Extending a lower bound as orbitals are added: 6 electrons in 5 orbitals of dimethoxymethane with its C3–O4 bond stretched to 2.70 Å

Dimethoxymethane (C₃H₈O₂, SMILES COCOC, with its heavy atoms numbered from the left), with its C3–O4 bond stretched from 1.38 to 2.70 Å. Bond lengths in Å: C3–H9 1.11. We keep 6 electrons in 5 localized RHF/6-31G* orbitals, and freeze the other 36. Filled in the mean field: 1 = σ(C3–O4), 2 = sp(O4), 3 = σ(C3–H9). Empty: 4 = σ*(C3–O4), 5 = σ*(C3–H9).

Let a_p and b_p remove an up and a down electron from orbital p, and E_pq = a_p†a_q + b_p†b_q. Then H = Σ h_pq E_pq + ½ Σ (pq|rs) (E_pq E_rs − δ_qr E_ps) is defined by these rounded integrals, with h_pq = h_qp and (pq|rs) = (qp|rs) = (rs|pq). Any others are set to zero. That can drop small repulsion integrals, apart from their mean field, which we add to h. With that and the rounding, this H is only a model of the active space. Energies are in millihartree.
h11 = −2388, h22 = −3101, h33 = −2345, h44 = −2108, h55 = −1449, h12 = −123, h13 = −38, h14 = 265, h15 = 34, h23 = −4, h24 = 69, h34 = −44, h35 = −136, h45 = −137
(11|11) = 495, (11|22) = 536, (11|33) = 273, (11|44) = 423, (11|55) = 266, (22|22) = 870, (22|33) = 175, (22|44) = 390, (22|55) = 174, (33|33) = 707, (33|44) = 396, (33|55) = 637, (44|44) = 480, (44|55) = 383, (55|55) = 627
(12|12) = 71, (13|13) = 13, (14|14) = 178, (15|15) = 12, (24|24) = 42, (34|34) = 29, (35|35) = 157, (45|45) = 23
(11|12) = 27, (11|13) = 17, (11|14) = −102, (11|15) = −18, (11|24) = −21, (11|34) = 17, (11|35) = 43, (11|45) = 20, (22|12) = −16, (22|13) = 11, (22|14) = −225, (22|15) = −34, (22|34) = 11, (22|35) = 17, (22|45) = 28, (33|12) = 12, (33|13) = −15, (33|14) = 126, (33|15) = 35, (33|24) = −13, (33|34) = −11, (33|35) = 17, (33|45) = −10, (44|12) = 17, (44|13) = 14, (44|14) = 33, (44|24) = −17, (44|34) = 11, (44|35) = 91, (55|12) = 11, (55|13) = −15, (55|14) = 118, (55|15) = 33, (55|24) = −13, (55|35) = −13, (55|45) = −13
(12|24) = −54, (13|34) = 18, (13|35) = 18, (13|45) = 12, (14|15) = 21, (14|35) = 41, (14|45) = −16, (15|34) = 10, (15|35) = −10, (34|45) = 22

We have numbered the empty orbitals roughly in order of falling occupation, from a preliminary diagonalization of the whole active space. We begin with orbitals 1 to 4, dropping every term of H that has another, and then bring back orbital 5. H, E₀, the operators and the sums over orbitals always refer to the orbitals kept so far.

E₀ is the lowest energy of this finite-basis H for 6 electrons with total spin 0. ⟨H⟩ is linear in the moments γ_pq = ⟨E_pq⟩ and Γ(pq|rs) = ⟨E_pq E_rs⟩ − δ_qr γ_ps, the spin-free one- and two-electron reduced density matrices (RDMs). As H is real, we can take the state to be real, with γ_pq = γ_qp and Γ(pq|rs) = Γ(rs|pq) = Γ(qp|sr). Minimizing ⟨H⟩ over all values of the moments that meet a chosen set of necessary conditions is a semidefinite program, and gives a lower bound (the variational 2-RDM method, or bootstrap).

Our operators are the excitations E_pq, the triplet excitations M_pq = √6 b_p†a_q, the singlet pairs S_pq = b_q a_p + b_p a_q, the triplet pairs T_pq = √6 a_q a_p, the hole pairs S† and T†, and c_p = √2 a_p and c†. The square roots only clear fractions. Averaging a state over all directions of its spin leaves γ and Γ unchanged, so we always do so, for trial states too. Then γ and Γ determine the averages of our operators' products. Normal ordering gives
⟨E_pq†E_rs⟩ = δ_pr γ_qs + Γ(qp|rs)
⟨M_pq†M_rs⟩ = 3δ_pr γ_qs − Γ(qp|rs) − 2Γ(qs|rp)
⟨S_pq†S_rs⟩ = Γ(pr|qs) + Γ(ps|qr)
⟨T_pq†T_rs⟩ = Γ(pr|qs) − Γ(ps|qr)
For holes, add 2δ_pq w_rs + 2δ_rs w_pq − δ_ps w_rq − δ_rq w_ps to each Γ(pq|rs), where w = δ − γ.

The N-representability conditions that we impose are:
- Sum rules, two for the number of electrons and one for the total spin: Σ γ_pp = 6, Σ_r Γ(pq|rr) = 5γ_pq and Σ_r Γ(pr|rq) = −γ_pq.
- Box bounds: 0 ≤ γ_pp ≤ 2, 0 ≤ Γ(pp|qq) ≤ 4, and any other γ is within ±1 and Γ within ±2.
- ⟨A†A⟩ ≥ 0 for each single operator A above.
- The square O†O has ⟨O†O⟩ ≥ 0 for every real combination O of the operators in a chosen basis, so that their moment matrix ⟨A†B⟩ is positive semidefinite. It has a block for each type of operator, and the constant 1 counts as type E. Complete blocks give the P (S, T), Q (S†, T†) and G (E, M) conditions. With only two holes, as at the start, Q alone would already be exact.

This H is small enough to diagonalize, so we do that first. To make a trial state, we take the main kets of the exact lowest state, and optimize and round their amplitudes. This trial state, which we don't normalize, gives an upper bound. In its kets, pq creates the singlet pair a_p†b_q† + a_q†b_p†, and pp creates a_p†b_p†.
ψ = 200|11 22 33⟩ − 79|22 33 44⟩ + 26|14 22 33⟩ − 8|12 33 44⟩ − 6|11 24 33⟩ − 3|11 22 44⟩ − 3|11 33 44⟩
Its energy is U ≈ −9899.518, and its correlation energy, counted from its first ket, is 72. The orbitals hold 1.71, 2.00, 2.00 and 0.30 electrons, each rounded separately. By the gap we mean U minus the lower bound, and by a gain or loss a rise or fall of the lower bound. We also solve with complete blocks beforehand, and use that bound and E₀ to judge our progress and decide when to stop.

We start with an empty basis. The bound is then −13672.

At each step we look for single operators or small groups that would rule out the current minimizer, and shortlist them, mainly by cheap estimates that use ψ. We try each candidate by solving again, and keep the one that raises the bound most per operator. Those that we show or work through are picked afterwards: the winner, and a sample that favours large gains and violations. Choices are made before rounding, and ties or very near ties are broken arbitrarily. Gains, losses and computed bounds follow from the rounded gaps, so a very small gain or loss shows as zero. Moments, matrix entries, weights and other diagnostics are each rounded from unrounded values, so they can disagree in the last digits, or show as zero when small. Numbers are computed in floating point unless they are called proved. Proved bounds are rounded outwards, and the windows between them come from the printed numbers, as do percentages. By the minimizer we mean the optimal moments, taken near their analytic centre if they aren't unique.

In tables, O combines the new operators, and perhaps some already in the basis, so that its square has a negative average at the minimizer.

Steps 1 to 6, showing only what we keep:
step | gap | add | O | ⟨O†O⟩ | in ψ | gain
1 | 3772 | M21, M24 | M21 + M24 | −12 | <0.1 | 1005
2 | 2767 | M12 | M12 − M21 | −12 | 0.9 | 358
3 | 2409 | E11, E14, E33 | E14 − 0.7 E11 + 0.7 E33 | −6.5 | 0.47 | 790
4 | 1619 | E41 | E41 + 0.7 E14 + 0.6 E33 | −4.8 | 2.9 | 511
5 | 1108 | M22 | M22 − M24 | −12 | <0.1 | 237
6 | 871 | E13, E34 | E13 + E34 + 0.8 E11 | −9.5 | 2.5 | 238

The dual solution is a certificate: it writes ⟨H⟩ as the bound plus nonnegative terms, such as weighted squares. A term's slack is its value in ψ, so the slacks add up to the gap and show where the bound, or ψ, falls short. In a tight certificate, an operator's square can therefore have a large weight only if the operator nearly annihilates ψ. A certificate's split into squares isn't unique, so squares that we quote in different places can come from different splits.

Step 7. The gap is 633. We try 29 candidates, and show 9.
Slack in each block or other part of the certificate, leaving out any that rounds to zero: box bounds 522, single operators 4, E 88, M 19.
Terms with most slack, taking at most one from each block: 74(2 + Γ(12|24)) has 138; 42(2 + Γ(24|24)) has 83; the square of E14 + 0.89 E41 − 0.82 E11 + 0.8 E33 + … with weight 85 has 67.
(a) The minimizer has Γ(13|22) = −2 (0.00 in ψ; coefficient 22 in ⟨H⟩, counting every term with this moment), Γ(13|33) = 1.55 (0.00 in ψ; coefficient −30 in ⟨H⟩), γ22 = 1.83, γ33 = 1.83, Γ(13|31) = −1.10, Γ(22|22) = 1.66, Γ(22|33) = 3.49 and Γ(33|33) = 1.66. For O = E13 + 0.8 E22 − 0.8 E33,
⟨O†O⟩ = [γ33 + Γ(13|31)] + 0.64[γ22 + Γ(22|22)] + 0.64[γ33 + Γ(33|33)] + 1.6Γ(13|22) − 1.6Γ(13|33) − 1.28Γ(22|33) = 0.73 + 2.23 + 2.23 − 3.20 − 2.48 − 4.47 = −4.96, against 0.30 in ψ.
Adding E22 would constrain Γ(22|34) and Γ(13|22), whose box-bound terms have slack 22 + 7 = 29. It gains 147.
(b) The minimizer has Γ(11|24) = 2 (−0.09 in ψ; coefficient −42 in ⟨H⟩), Γ(24|33) = −2 (−0.08 in ψ; coefficient −26 in ⟨H⟩), γ11 = 1.27, γ44 = 1.07, Γ(11|11) = 0.53, Γ(11|33) = 2.19 and Γ(24|42) = −0.90. For O = E24 − 0.8 E11 + 0.6 E33,
⟨O†O⟩ = [γ44 + Γ(24|42)] + 0.64[γ11 + Γ(11|11)] + 0.36[γ33 + Γ(33|33)] − 1.6Γ(11|24) + 1.2Γ(24|33) − 0.96Γ(11|33) = 0.17 + 1.15 + 1.26 − 3.20 − 2.40 − 2.10 = −5.12, against 0.38 in ψ.
Adding E24 would constrain Γ(24|33) and Γ(11|24), whose box-bound terms have slack 16 + 16 = 32. It gains 28.
(c) The minimizer has Γ(12|41) = 1.63 (0.03 in ψ; coefficient 0 in ⟨H⟩), Γ(11|44) = 1.41 (0.04 in ψ), γ24 = −0.54, Γ(11|22) = 2.19, Γ(12|21) = −1.10 and Γ(14|41) = 0.39. For O = M14 + 0.9 M12,
⟨O†O⟩ = [3γ44 − 2Γ(11|44) − Γ(14|41)] + 0.81[3γ22 − 2Γ(11|22) − Γ(12|21)] + 1.8[3γ24 − 2Γ(11|24) − Γ(12|41)] = 0.00 + 1.79 − 13.05 = −11.26, against 1.5 in ψ.
Adding M14 would constrain Γ(12|24) and Γ(11|24), whose box-bound terms have slack 138 + 16 = 154. It gains 53.
Gains from other candidates: the constant → 126; E31 → 104; E32 → 0; M11 → 41; M42 → 75; S11† and S12† → 43.
We keep E22, which counts the electrons in sp(O4). To see why E22 and E33 go together, note that E22|11 22 33⟩ = E33|11 22 33⟩. So this ket of ψ is annihilated by E22 − E33. Its square averages to 0.006 in ψ, against 4.0 for E22 alone. The new certificate has E22 in the square of E33 − 0.71 E22 + 0.54 E14 + 0.4 E41 + …, with weight 51, and its cross terms with E22 supply −69 of the coefficient −450 of Γ(14|22) in ⟨H⟩.

Steps 8 to 16, showing only what we keep:
step | gap | add | O | ⟨O†O⟩ | in ψ | gain
8 | 486 | 1 | E13 − 0.8 E22 + 1 | −0.75 | 0.65 | 136
9 | 350 | M42 | M24 − 0.7 M42 | −6.1 | 2.4 | 82
10 | 267.7 | E31 | E31 + 0.9 E13 | −3.2 | 0.25 | 67.3
11 | 200.4 | E21 | E21 + 0.7 E11 − 0.7 E33 | −5.4 | 0.19 | 60.4
12 | 140.0 | E43 | E34 + 0.7 E43 | −2.0 | 0.80 | 56.0
13 | 84.0 | E24 | E24 + E34 | −4.0 | 0.01 | 36.1
14 | 47.9 | S11†, S44† | S11† + 0.6 S44† | −1.6 | 0.14 | 14.8
15 | 33.1 | S14†, S22† | S14† − 0.9 S22† − 0.6 S11† | −0.52 | 0.049 | 24.3
16 | 8.79 | E23 | E23 − 0.7 E11 + 0.5 E33 | −2.8 | 0.27 | 5.52

With 22 operators added, the gap is 3.27. We stop here to keep the program small. We try removing each operator in turn, but drop none.

The sum-of-squares certificate for the conditions that we chose, rounded to rational numbers and verified in exact arithmetic, proves E₀ ≥ −9902.80.

With the trial state, we have proved −9902.80 ≤ E₀ ≤ −9899.51, a window of 3.29, or 4.6% of ψ's correlation energy. Our earlier diagonalization gave E₀ ≈ −9899.55, so the lower bound is off by 3.25 and the upper by 0.04.

Now bring back orbital 5, σ*(C3–H9). That can lower E₀, so the last lower bound need not hold.

As before, we first diagonalize H, solve with complete blocks, and make a trial state:
ψ = 200|11 22 33⟩ − 84|22 33 44⟩ + 29|14 22 33⟩ − 18|11 22 55⟩ − 12|22 33 45⟩ − 8|12 33 44⟩ + 8|22 44 55⟩ − 7|11 24 33⟩ + 5|13 22 45⟩ + 4|15 22 33⟩ + 4|22 35 44⟩ − 3|11 22 35⟩ − 3|11 33 44⟩ − 3|14 22 55⟩ − 2|11 22 44⟩ − 2|14 22 35⟩ − |12 33 45⟩
Its energy is U ≈ −9923.688, and its correlation energy, counted from its first ket, is 96. The orbitals hold 1.66, 2.00, 1.98, 0.34 and 0.03 electrons, each rounded separately.

With the basis that we have, the bound is −13207.

No operator in the basis acts on the new orbital yet. So for as long as box bounds account for over 30% of the gap, we try whole classes of operators that do, and keep the class that gains most per operator if it closes at least a fifth of the gap. The gap is 3283.
Slack by part: box bounds 3203, single operators 18, E 46, M 2, S† 14.
The off-diagonal moments that lower the minimizer's energy most, relative to ψ, are Γ(35|44) = −2 (−0.03 in ψ; coefficient 182 in ⟨H⟩), Γ(14|22) = 1.03 (0.27 in ψ; coefficient −450 in ⟨H⟩), Γ(35|35) = −2 (−0.18 in ψ; coefficient 157 in ⟨H⟩) and γ45 = 1 (0.05 in ψ; coefficient −274 in ⟨H⟩).
add | gain
E15, E25, E35, E45 | 2327
E15, E25, E35, E45, E51, E52, E53, E54, E55 | 3254
E51, E52, E53, E54 | 1759
M15, M25, M35, M45 | 514
M15, M25, M35, M45, M51, M52, M53, M54, M55 | 1429
M51, M52, M53, M54 | 180
S15, S25, S35, S45, S55 | 700
S15†, S25†, S35†, S45†, S55† | 940
T15, T25, T35, T45 | 131
T15†, T25†, T35†, T45† | 103
We keep E15, E25, E35 and E45.

The gap is 956.
Off the diagonal, the energy is lowered most by Γ(35|44) = −1.69 (−0.03 in ψ; coefficient 182 in ⟨H⟩), Γ(35|35) = −2 (−0.18 in ψ; coefficient 157 in ⟨H⟩) and Γ(14|55) = −0.68 (0.00 in ψ; coefficient 236 in ⟨H⟩).
add | gain
E51, E52, E53, E54 | 504
E51, E52, E53, E54, E55 | 927
M15, M25, M35, M45 | 156
M15, M25, M35, M45, M51, M52, M53, M54, M55 | 766
M51, M52, M53, M54 | 21
S15, S25, S35, S45, S55 | 451
S15†, S25†, S35†, S45†, S55† | 442
T15, T25, T35, T45 | 58
T15†, T25†, T35†, T45† | 99
We keep E51, E52, E53, E54 and E55.

If a square averages to −v at the minimizer, forcing it up to zero should raise the bound by about kv²/2, where k is its stiffness. A new operator often gains more than that, since it allows other squares too. One extra solve gives the stiffness of every square: 1/k = gᵀ(∇²Φ)⁻¹g, where g is the gradient of that average with respect to the independent moments, and Φ = −μ Σ log det is the interior-point solver's barrier, summed over the blocks and scalar inequalities, at the central path's point with μ = gap/200. These estimates can be a poor guide, so we leave them out at steps where box bounds account for much of the gap.

Step 1. The gap is 28.56. We try 39 candidates, and show 8.
Slack by part: single operators 4.9, E 21.9, M 0.5, S† 1.3.
Terms with most slack: the square of E35 − 0.28 E55 − 0.22 E33 + 1 + … with weight 369 has 11; the square of M35 with weight 87 has 4.5.
(a) The minimizer has Γ(34|34) = −0.21 (−0.02 in ψ; coefficient 29 in ⟨H⟩) and Γ(33|33) = 1.90 (1.98 in ψ). For A = S33†, B = S11† and C = S44†,
⟨A†A⟩ = 4 − 4γ33 + 2Γ(33|33) = 0
⟨A†B⟩ = 2Γ(13|13) = −0.03, ⟨B†B⟩ = 4 − 4γ11 + 2Γ(11|11) = 0.63
⟨A†C⟩ = 2Γ(34|34) = −0.42, ⟨B†C⟩ = 2Γ(14|14) = −1.38, ⟨C†C⟩ = 4 − 4γ44 + 2Γ(44|44) = 3.18
So O = A + 0.7B + 0.4C has ⟨O†O⟩ = −0.33, against 0.074 in ψ.
Adding S33† would give the enlarged matrix the lowest eigenvalue −0.21, whose eigenvector's square has stiffness 3.8, which suggests a gain of 0.08. It gains 2.47.
(b) The minimizer has Γ(35|35) = −0.40 (−0.18 in ψ; coefficient 157 in ⟨H⟩) and Γ(33|33) = 1.90 (1.98 in ψ). For A = S33† and B = S55†,
⟨A†A⟩ = 4 − 4γ33 + 2Γ(33|33) = 0
⟨A†B⟩ = 2Γ(35|35) = −0.81, ⟨B†B⟩ = 4 − 4γ55 + 2Γ(55|55) = 3.82
So O = A + 0.2B has ⟨O†O⟩ = −0.17, against 0.047 in ψ.
Adding S33† and S55† would give eigenvalue −0.34 and stiffness 6.6, so we expect 0.38. They gain 13.10, and separately they gain 2.47 and 0.08.
(c) The minimizer has Γ(33|55) = 0.052 (0.017 in ψ) and γ14 = 0.104 (0.131 in ψ; coefficient 530 in ⟨H⟩). For A = M35, B = M21 and C = M24,
⟨A†A⟩ = 3γ55 − 2Γ(33|55) − Γ(35|53) = 0
⟨A†B⟩ = −Γ(12|35) − 2Γ(15|32) = 0.016, ⟨B†B⟩ = 3γ11 − 2Γ(11|22) − Γ(12|21) = 0.037
⟨A†C⟩ = −2Γ(23|54) − Γ(24|53) = 0.008, ⟨B†C⟩ = 3γ14 − Γ(12|24) − 2Γ(14|22) = −0.023, ⟨C†C⟩ = 3γ44 − 2Γ(22|44) − Γ(24|42) = 0.03
So O = A − 0.6B − 0.5C has ⟨O†O⟩ = −0.020, against 0.052 in ψ.
Adding M35 would give eigenvalue −0.019 and stiffness 280, so we expect 0.05. It gains 0.13.
Gains from other candidates: E32 → 0.31; M23 → 0.02; M35 and M53 → 12.64; S33 and S55 → 9.12; S15† → 0.58.
We keep S33† and S55†. Note that S33†|11 22 55⟩ = S55†|11 22 33⟩. These kets have amplitudes −18 and 200 in ψ, so they cancel in S33† + 0.09 S55†. Its square averages to 0.00052 in ψ, against 0.033 for S33† alone. The new certificate has S55† in the square of S33† + 0.14 S55† + 0.07 S11† + 0.07 S44† + …, with weight 101, and its cross terms with S55† supply 57 of the coefficient 157 of Γ(35|35) in ⟨H⟩.

Step 2. The gap is 15.46. We try 37 candidates, and show 9.
Slack by part: single operators 1.8, E 10.9, M 0.5, S† 2.3.
Off the diagonal, the energy is lowered most by Γ(35|35) = −0.27 (−0.18 in ψ; coefficient 157 in ⟨H⟩), Γ(14|33) = 0.22 (0.26 in ψ; coefficient 252 in ⟨H⟩), γ14 = 0.112 (0.131 in ψ; coefficient 530 in ⟨H⟩) and γ45 = 0.066 (0.046 in ψ; coefficient −274 in ⟨H⟩).
add | lowest eigenvector of the enlarged matrix | eigenvalue −v | eigenvector's square in ψ | k | kv²/2 | gain
M31 | 0.8 M24 + 0.6 M21 + 0.3 M31 + 0.09 M22 + … | −0.012 | 0.0069 | 34 | <0.01 | 0.03
M33 | 0.9 M33 − 0.4 M21 + 0.3 M24 + 0.1 M22 + … | −0.018 | 0.013 | 110 | 0.02 | 0.15
M35, M53 | 0.9 M35 − 0.2 M21 − 0.2 M24 − 0.1 M53 + … | −0.058 | 0.016 | 460 | 0.77 | 2.31
S33, S55 | S55 + 0.1 S33 | −0.044 | 0.0086 | 1300 | 1.3 | 1.76
S13† | 0.7 S13† + 0.5 S11† − 0.3 S14† − 0.3 S33† + … | −0.081 | 0.020 | 65 | 0.21 | 0.42
S34† | 0.7 S34† + 0.4 S11† − 0.4 S14† − 0.4 S33† + … | −0.078 | 0.010 | 26 | 0.08 | 0.71
S35† | 0.5 S11† − 0.5 S33† − 0.5 S14† + 0.4 S35† + … | −0.0084 | 0.0079 | 1500 | 0.05 | 0.27
T34, T35 | T35 − 0.2 T34 | −0.024 | 0.0053 | 4600 | 1.3 | 1.34
T14†, T15† | T14† + 0.2 T15† | −0.024 | 0.0051 | 3200 | 0.92 | 1.08
We keep M35 and M53. Note that M35|11 22 55⟩ = −M53|11 22 33⟩. These kets have amplitudes −18 and 200 in ψ, so they cancel in M35 − 0.09 M53. Its square averages to 0.0035 in ψ, against 0.052 for M35 alone. The new certificate has M53 in the square of M35 − 0.12 M53 − 0.07 M21 + …, with weight 72, and its cross terms with M53 supply 52 of the coefficient 157 of Γ(35|35) in ⟨H⟩.

Step 3. The gap is 13.15. We try 35 candidates, and show 13.
Terms with most slack: the square of E35 − 0.86 E45 − 0.4 E33 + 2.01 + … with weight 104 has 3.3; the square of S11† − 0.87 S14† + 0.59 S22† + 0.34 S44† + … with weight 50 has 1.2.
(a) The minimizer has Γ(22|22) = 1.980 (1.990 in ψ) and Γ(12|12) = 0.029 (0.010 in ψ; coefficient 71 in ⟨H⟩). For A = S22†, B = S35† and C = S11†,
⟨A†A⟩ = 4 − 4γ22 + 2Γ(22|22) = 0.0056
⟨A†B⟩ = 2Γ(23|25) = 0.0044, ⟨B†B⟩ = 2 − γ33 − γ55 + Γ(33|55) + Γ(35|53) = 0.014
⟨A†C⟩ = 2Γ(12|12) = 0.058, ⟨B†C⟩ = 2Γ(13|15) = −0.008, ⟨C†C⟩ = 4 − 4γ11 + 2Γ(11|11) = 0.61
So O = A − 0.3B − 0.1C has ⟨O†O⟩ = −0.0018, against 0.0031 in ψ.
Adding S35† would give eigenvalue −0.0057 and stiffness 50, so we expect less than 0.01. It gains 0.09.
(b) The minimizer has Γ(13|54) = −0.01 (−0.05 in ψ; coefficient 24 in ⟨H⟩) and Γ(15|34) = −0.09 (−0.03 in ψ; coefficient 20 in ⟨H⟩). For A = M14, B = M35, C = M44 and D = M41,
⟨A†A⟩ = 3γ44 − 2Γ(11|44) − Γ(14|41) = 0.87
⟨A†B⟩ = −2Γ(13|54) − Γ(14|53) = −0.03, ⟨B†B⟩ = 3γ55 − 2Γ(33|55) − Γ(35|53) = 0.08
⟨A†C⟩ = −3Γ(14|44) = 0.34, ⟨B†C⟩ = −2Γ(34|45) − Γ(35|44) = 0.08, ⟨C†C⟩ = 3γ44 − 3Γ(44|44) = 0.14
⟨A†D⟩ = −3Γ(14|14) = 2.05, ⟨B†D⟩ = −Γ(14|35) − 2Γ(15|34) = 0.27, ⟨C†D⟩ = 3γ14 − 3Γ(14|44) = 0.66, ⟨D†D⟩ = 3γ11 − 2Γ(11|44) − Γ(14|41) = 4.82
So O = A + 0.8B − 0.6C − 0.4D has ⟨O†O⟩ = −0.29, against 0.084 in ψ.
Adding M14, M41 and M44 would give eigenvalue −0.21 and stiffness 70, so we expect 1.5. They gain 3.17, and separately they gain 0.28, 0.78 and 0.88.
Gains from other candidates: M11 → 1.00; M11 and M14 → 2.04; M14 and M41 → 1.64; M33 → 1.03; M44 → 0.88; S12† → 0.85; S13† → 0.27; S15† → 0.69; S23† → 0.02; S45† → 0.59; T34 and T35 → 0.91.
We keep M14, M41 and M44. Note that M14|22 33 44⟩ = −M41|11 22 33⟩. These kets have amplitudes −84 and 200 in ψ, so they cancel in M14 − 0.42 M41. Its square averages to 0.032 in ψ, against 0.89 for M14 alone. The new certificate has M41 in the square of M22 + 0.88 M14 − 0.66 M44 − 0.29 M41 + …, with weight 31, and its cross terms with M41 supply 48 of the coefficient 178 of Γ(14|14) in ⟨H⟩.

Step 4. The gap is 9.98. We try 32 candidates, and show 14.
(a) The minimizer has Γ(44|45) = 0.061 (0.041 in ψ; coefficient 0 in ⟨H⟩) and Γ(15|44) = −0.046 (−0.014 in ψ; coefficient 0 in ⟨H⟩). For A = M44, B = M14, C = M41 and D = M54,
⟨A†A⟩ = 3γ44 − 3Γ(44|44) = 0.135
⟨A†B⟩ = −3Γ(14|44) = 0.314, ⟨B†B⟩ = 3γ44 − 2Γ(11|44) − Γ(14|41) = 0.897
⟨A†C⟩ = 3γ14 − 3Γ(14|44) = 0.656, ⟨B†C⟩ = −3Γ(14|14) = 2.04, ⟨C†C⟩ = 3γ11 − 2Γ(11|44) − Γ(14|41) = 4.83
⟨A†D⟩ = −3Γ(44|45) = −0.182, ⟨B†D⟩ = −Γ(14|45) − 2Γ(15|44) = 0.14, ⟨C†D⟩ = −3Γ(14|54) = 0.00, ⟨D†D⟩ = 3γ44 − 2Γ(44|55) − Γ(45|54) = 0.95
So O = A − 0.9B + 0.3C + 0.3D has ⟨O†O⟩ = −0.076, against 0.057 in ψ.
Adding M54 would give eigenvalue −0.050 and stiffness 570, so we expect 0.71. It gains 1.24.
(b) The minimizer has Γ(33|45) = 0.123 (0.091 in ψ; coefficient −20 in ⟨H⟩), Γ(34|53) = −0.073 (−0.046 in ψ; coefficient 0 in ⟨H⟩), Γ(33|44) = 0.65, Γ(33|55) = 0.018, Γ(34|43) = −0.34 and Γ(35|53) = −0.004. For O = T35 − 0.2 T34,
⟨O†O⟩ = [Γ(33|55) − Γ(35|53)] + 0.04[Γ(33|44) − Γ(34|43)] − 0.4[Γ(33|45) − Γ(34|53)] = 0.0220 + 0.0396 − 0.0784 = −0.0168, against 0.0075 in ψ.
Adding T34 and T35 would give eigenvalue −0.016 and stiffness 5100, so we expect 0.65. They gain 0.72.
(c) The minimizer has γ13 = −0.018 (−0.005 in ψ; coefficient −76 in ⟨H⟩), Γ(13|33) = 0.005 (−0.005 in ψ; coefficient −30 in ⟨H⟩), Γ(11|33) = 3.271 (3.292 in ψ), γ11 = 1.659, γ33 = 1.965, Γ(13|31) = −1.639 and Γ(33|33) = 1.965. For O = S13† − 0.5 S33†,
⟨O†O⟩ = [2 − γ11 − γ33 + Γ(11|33) + Γ(13|31)] + 0.25[4 − 4γ33 + 2Γ(33|33)] − [2Γ(13|33) − 2γ13] = 0.008 + 0.018 − 0.046 = −0.020, against 0.018 in ψ.
Adding S13† would give eigenvalue −0.065 and stiffness 46, so we expect 0.10. It gains 0.29.
Gains from other candidates: E32 → 0.08; M11 → 0.34; M11, M15 and M54 → 2.15; M15 → 0.51; M25 → 0.04; M45 and M54 → 1.66; S12† → 0.33; S24† → 0.20; S25† → 0.48; S34† → 0.23; T14† and T15† → 0.58.
We keep M54, which moves an electron from σ*(C3–O4) to σ*(C3–H9) and flips its spin.

Step 5. The gap is 8.74. We try 31 candidates, and show 6.
Terms with most slack: the square of E35 − 0.91 E45 − 0.55 E15 + 1.35 + … with weight 88 has 2.0; the square of S22† + 0.97 S33† + 0.53 S11† + 0.3 S44† + … with weight 22 has 0.7; the square of M14 − 0.92 M44 + 0.62 M35 + 0.6 M22 + … with weight 27 has 0.5.
Off the diagonal, the energy is lowered most by Γ(35|35) = −0.23 (−0.18 in ψ; coefficient 157 in ⟨H⟩), Γ(14|33) = 0.235 (0.261 in ψ; coefficient 252 in ⟨H⟩), γ14 = 0.121 (0.131 in ψ; coefficient 530 in ⟨H⟩) and γ45 = 0.064 (0.046 in ψ; coefficient −274 in ⟨H⟩).
add | eigenvector | −v | in ψ | k | kv²/2 | gain
E42 | 0.5 E24 − 0.4 E14 + 0.3 E34 + 0.05 E42 + … | −0.0037 | 0.0059 | 1000 | 0.01 | 0.18
M15 | 0.6 M15 + 0.6 M14 − 0.4 M35 − 0.3 M41 + … | −0.048 | 0.019 | 72 | 0.08 | 0.26
M45 | 0.7 M45 − 0.5 M44 − 0.4 M35 + 0.2 M14 + … | −0.070 | 0.029 | 160 | 0.39 | 0.42
M51 | 0.8 M14 − 0.4 M35 − 0.3 M41 − 0.08 M51 + … | −0.026 | 0.0092 | 930 | 0.31 | 0.63
T34, T35 | T35 − 0.2 T34 | −0.019 | 0.0048 | 4900 | 0.88 | 0.75
T14†, T15† | T14† + 0.2 T15† | −0.020 | 0.0045 | 3500 | 0.70 | 0.65
We keep M51, which moves an electron from σ(C3–O4) to σ*(C3–H9) and flips its spin. The new certificate has M51 in the square of M14 − 0.76 M44 − 0.59 M35 − 0.06 M51 + …, with weight 28, and its cross terms with M51 supply 9.4 of the coefficient 42 of Γ(14|15) in ⟨H⟩.

Step 6. The gap is 8.11. We try 30 candidates, and show 6.
add | eigenvector | −v | in ψ | k | kv²/2 | gain
M11 | 0.9 M11 + 0.4 M21 − 0.3 M24 + 0.2 M14 + … | −0.033 | 0.0057 | 370 | 0.20 | 0.31
M33 | 0.7 M33 − 0.5 M21 − 0.3 M44 + 0.2 M35 + … | −0.033 | 0.0069 | 440 | 0.24 | 0.31
M34 | 0.9 M35 − 0.4 M34 + 0.1 M14 − 0.1 M53 + … | −0.023 | 0.0062 | 390 | 0.10 | 0.43
S34† | 0.7 S34† − 0.7 S33† − 0.1 S11† − 0.1 S44† + … | −0.039 | 0.018 | 170 | 0.13 | 0.23
S35† | 0.6 S33† − 0.4 S35† − 0.4 S14† − 0.4 S22† + … | −0.0025 | 0.0091 | 86 | <0.01 | 0.02
T14†, T15† | T14† + 0.2 T15† | −0.022 | 0.0040 | 3700 | 0.90 | 0.74
We keep M34, which moves an electron from σ*(C3–O4) to σ(C3–H9) and flips its spin. Since M34 puts an electron into the nearly full σ(C3–H9), it nearly annihilates ψ, and its square averages to only 0.017 there. The new certificate has M34 in the square of M35 − 0.16 M34 − 0.14 M22 − 0.11 M53 + …, with weight 61, and its cross terms with M34 supply −58 of the coefficient −274 of γ45 in ⟨H⟩.

Step 7. The gap is 7.68. We try 29 candidates, and show 7.
add | eigenvector | −v | in ψ | k | kv²/2 | gain
M11 | 0.8 M11 − 0.3 M34 + 0.3 M21 + 0.2 M14 + … | −0.043 | 0.0064 | 290 | 0.27 | 0.53
M23 | 0.5 M35 + 0.5 M23 − 0.4 M34 + 0.4 M14 + … | −0.0035 | 0.0079 | 3.0 | <0.01 | 0.01
M25 | 0.7 M25 − 0.6 M44 + 0.4 M14 + 0.2 M34 + … | −0.028 | 0.0035 | 66 | 0.03 | 0.03
M33 | 0.8 M33 + 0.5 M34 − 0.2 M14 − 0.2 M21 + … | −0.060 | 0.010 | 170 | 0.31 | 0.55
S45† | 0.7 S11† + 0.7 S33† + 0.3 S44† + 0.1 S45† + … | −0.014 | 0.014 | 1800 | 0.18 | 0.25
T34, T35 | T35 − 0.2 T34 | −0.022 | 0.0043 | 6600 | 1.6 | 1.26
T14†, T15† | T14† + 0.2 T15† | −0.024 | 0.0041 | 4600 | 1.3 | 1.17
We keep T34 and T35. Note that T35|22 33 45⟩ = T34|22 33 44⟩. These kets have amplitudes −12 and −84 in ψ, so they cancel in T35 − 0.14 T34. Its square averages to 0.0036 in ψ, against 0.022 for T35 alone. The new certificate has T34 in the square of T35 − 0.16 T34, with weight 92.

Step 8. The gap is 6.42. We try 35 candidates, and show 10.
Off the diagonal, the energy is lowered most by Γ(14|33) = 0.242 (0.261 in ψ; coefficient 252 in ⟨H⟩), γ14 = 0.124 (0.131 in ψ; coefficient 530 in ⟨H⟩) and Γ(35|35) = −0.201 (−0.178 in ψ; coefficient 157 in ⟨H⟩).
add | eigenvector | −v | in ψ | k | kv²/2 | gain
M11 | 0.8 M11 + 0.3 M21 + 0.3 M14 − 0.2 M24 + … | −0.033 | 0.0057 | 310 | 0.17 | 0.29
M15 | 0.7 M15 − 0.5 M35 + 0.3 M14 + 0.2 M34 + … | −0.028 | 0.023 | 87 | 0.03 | 0.12
M45 | 0.8 M45 − 0.4 M44 − 0.4 M35 − 0.2 M54 + … | −0.055 | 0.056 | 120 | 0.18 | 0.30
S11, S44, S55 | 0.7 S55 + 0.6 S44 + 0.3 S11 | −0.18 | 0.026 | 140 | 2.3 | 1.10
S33, S44, S55 | S55 + 0.2 S44 + 0.1 S33 | −0.049 | 0.033 | 510 | 0.61 | 0.77
S13† | 0.7 S13† − 0.5 S33† − 0.4 S11† + 0.3 S14† + … | −0.020 | 0.0090 | 2.0 | <0.01 | 0.16
S15† | 0.8 S14† + 0.4 S33† − 0.4 S11† + 0.1 S15† + … | −0.0070 | 0.0028 | 4400 | 0.11 | 0.18
S35† | 0.7 S14† − 0.6 S35† − 0.3 S11† + 0.3 S33† + … | −0.0044 | 0.0069 | 2700 | 0.03 | 0.08
S45† | 0.7 S11† + 0.6 S33† + 0.3 S44† + 0.1 S45† + … | −0.014 | 0.017 | 1200 | 0.12 | 0.24
T14†, T15†, T24† | 0.7 T14† + 0.7 T24† + 0.1 T15† | −0.0091 | 0.0020 | 1600 | 0.07 | 0.07
We keep S11, S44 and S55.

With 24 operators added, the gap is 5.32. We stop here to keep the program small. We try removing each operator in turn, and drop E52, which adds little. The gap is then 5.33.

The sum-of-squares certificate for the conditions that we chose, rounded to rational numbers and verified in exact arithmetic, proves E₀ ≥ −9929.02. These are some of its main squares:
weight | operator | slack
452 | E35 − 0.2 E55 − 0.14 E33 + 0.71 + … | 0.8
212 | E55 + 0.97 E33 + 0.49 E14 − 0.92 + … | 0.4
79 | M35 − 0.17 M34 − 0.1 M53 − 0.09 M44 + … | 0.2
58 | E14 − 0.88 E22 + 0.42 E41 + 1.93 + … | 0.3
34 | M14 − 0.86 M44 − 0.3 M41 − 0.15 M54 + … | 0.2
The sum E33 + E55 counts the electrons in σ(C3–H9) and σ*(C3–H9) together, and that number fluctuates much less than its parts: its variance is 0.0068 in ψ, against 0.042 for E55 alone.

With the trial state, we have proved −9929.02 ≤ E₀ ≤ −9923.68, a window of 5.34, or 5.6% of ψ's correlation energy. Our earlier diagonalization gave E₀ ≈ −9924.41, so the lower bound is off by 4.61 and the upper by 0.73.

Here is a summary, with the gaps that complete blocks would leave, alone and with the T1 and T2 conditions (⟨O†O + OO†⟩ ≥ 0 for every cubic O):
orbitals | operators kept | gap | with P, Q and G | with T1 and T2 too
4 | 22 | 3.27 | 0.034 | 0.034
5 | 45 | 5.33 | 2.861 | 0.721